Bound states of a network with five attractive vertices and two leads

The wires are AJ, BI, DE of length 1; AB, CD, CF, FJ of length 2; AC, EG, EH, GI, HJ of length 3. Half-infinite leads start at D and F. A continuous ψ has the energy ∫ψ′² + Σαψ(vertex)², with α = −2 at H; α = −1 at B, F, G and I; α = 0 at A, C, D, E and J. Count the levels λ = −κ² below the continuum, and bound them.

Bounds on λ and κ are rounded outwards (lower ones down, upper ones up), and for the supersolution κ coth κℓ is rounded down and κ/sinh κℓ up. Percentages and factors come from the printed bounds, and are rounded up.

For given vertex values, named after the vertices, the least energy is approached with ψ linear on the wires and nearly constant on the leads:

11A²/6 + B²/2 + 4C²/3 + 3D²/2 + 5E²/3 − G²/3 − 4H²/3 + I²/3 + 11J²/6 − AB − 2AC/3 − 2AJ − 2BI − CD − CF − 2DE − 2EG/3 − 2EH/3 − FJ − 2GI/3 − 2HJ/3
= (1/2)(B − A − 2I)² + (3/2)(D − C/3 − 2E/3)² − (1/3)(G + E + I)² − (4/3)(H + E/4 + J/4)² − (4/3)(I + 3A/4 − E/4)² + (25/12)(A − 4C/25 − 3E/25 − 12J/25)² + (147/100)(E − 16C/63 − 11J/441)² + (55/54)(C − 27F/55 − 64J/385)² − (27/110)(F + 449J/189)² + (3695/1323)J².

With four negative squares, there are exactly four negative levels.

Cutting every wire at its midpoint lowers all levels, and forcing ψ = 0 at a vertex's neighbours raises the lowest. Either way, each attractive vertex is left at the centre of a star, whose κ solves one equation.

vertex | cut star | pinned star
B | κ[tanh(κ/2) + tanh(κ)] = 1, κ ≤ 0.888 | unbound: Σ1/ℓ = 3/2 ≥ 1
F | κ[1 + 2 tanh(κ)] = 1, κ ≤ 0.514 | unbound: Σ1/ℓ = 1 ≥ 1
G | κ[2 tanh(3κ/2)] = 1, κ ≤ 0.661 | κ[2 coth(3κ)] = 1, κ ≥ 0.429
H | κ[2 tanh(3κ/2)] = 2, κ ≤ 1.082 | κ[2 coth(3κ)] = 2, κ ≥ 0.994
I | κ[tanh(κ/2) + tanh(3κ/2)] = 1, κ ≤ 0.816 | unbound: Σ1/ℓ = 4/3 ≥ 1

So −1.18 ≤ λ₁ ≤ −0.988.

For given vertex values, the least energy plus κ²∫ψ² is a quadratic form. Its matrix Q has the diagonal α + κ×(leads) + Σκ coth κℓ and the off-diagonals −κ/sinh κℓ. At κ = 1, (κ coth κℓ, κ/sinh κℓ) is (1.313, 0.851) for ℓ = 1; (1.037, 0.276) for ℓ = 2; (1.004, 0.100) for ℓ = 3. Rounded down and applied to (1, 1, 1, 1, 2, 1, 1, 50, 1, 2), Q gives

A: 3.354×1 − 0.276×1 − 0.100×1 − 0.851×2 = 1.276
B: 1.350×1 − 0.276×1 − 0.851×1 = 0.223
C: 3.078×1 − 0.100×1 − 0.276×(1 + 1) = 2.426
D: 3.350×1 − 0.276×1 − 0.851×2 = 1.372
E: 3.321×2 − 0.851×1 − 0.100×(1 + 50) = 0.691
F: 2.074×1 − 0.276×(1 + 2) = 1.246
G: 1.008×1 − 0.100×(2 + 1) = 0.708
H: 0.008×50 − 0.100×(2 + 2) = 0
I: 1.317×1 − 0.851×1 − 0.100×1 = 0.366
J: 3.354×2 − 0.851×1 − 0.276×1 − 0.100×50 = 0.581

Such a positive vector with no negative row (a supersolution) makes Q positive semidefinite, so λ₁ ≥ −1. In general Q has one negative pivot for each level below −κ². Take the pivots from A to J.

At κ = 0.999 they are 3.35, 1.33, 3.07, 3.32, 3.10, 2.05, 1.00, 0.0048, 0.760, 0.985, and at 0.998 the negative one is J's −0.52, so −0.9981 ≤ λ₁ ≤ −0.9960.
At κ = 0.741 they are 2.76, 0.953, 2.39, 2.69, 2.38, 1.33, 0.506, −0.494, 0.0059, 0.228, and at 0.74 the negative ones are H's −0.50 and J's −2.7, so −0.5491 ≤ λ₂ ≤ −0.5476.
At κ = 0.419 they are 2.16, 0.578, 1.68, 1.97, 1.56, 0.515, −0.058, −1.03, 0.139, 0.305, and at 0.418 the negative ones are G's −0.059, H's −1.0 and J's −0.020, so −0.17557 ≤ λ₃ ≤ −0.17472.
At κ = 0.263 they are 1.97, 0.452, 1.43, 1.67, 1.24, 0.172, −0.277, −1.26, −1.41, 0.0018, and at 0.262 the negative ones are G's −0.28, H's −1.3, I's −1.4 and J's −0.021, so −0.06917 ≤ λ₄ ≤ −0.06864.

Against those upper bounds, κ² of the deepest cut stars overstates the binding energies by at most 18%, 44%, a factor of 3.9 and a factor of 6.4, and the supersolution, with κ set just above the numerical ground state's, overstates the first by at most 0.41%.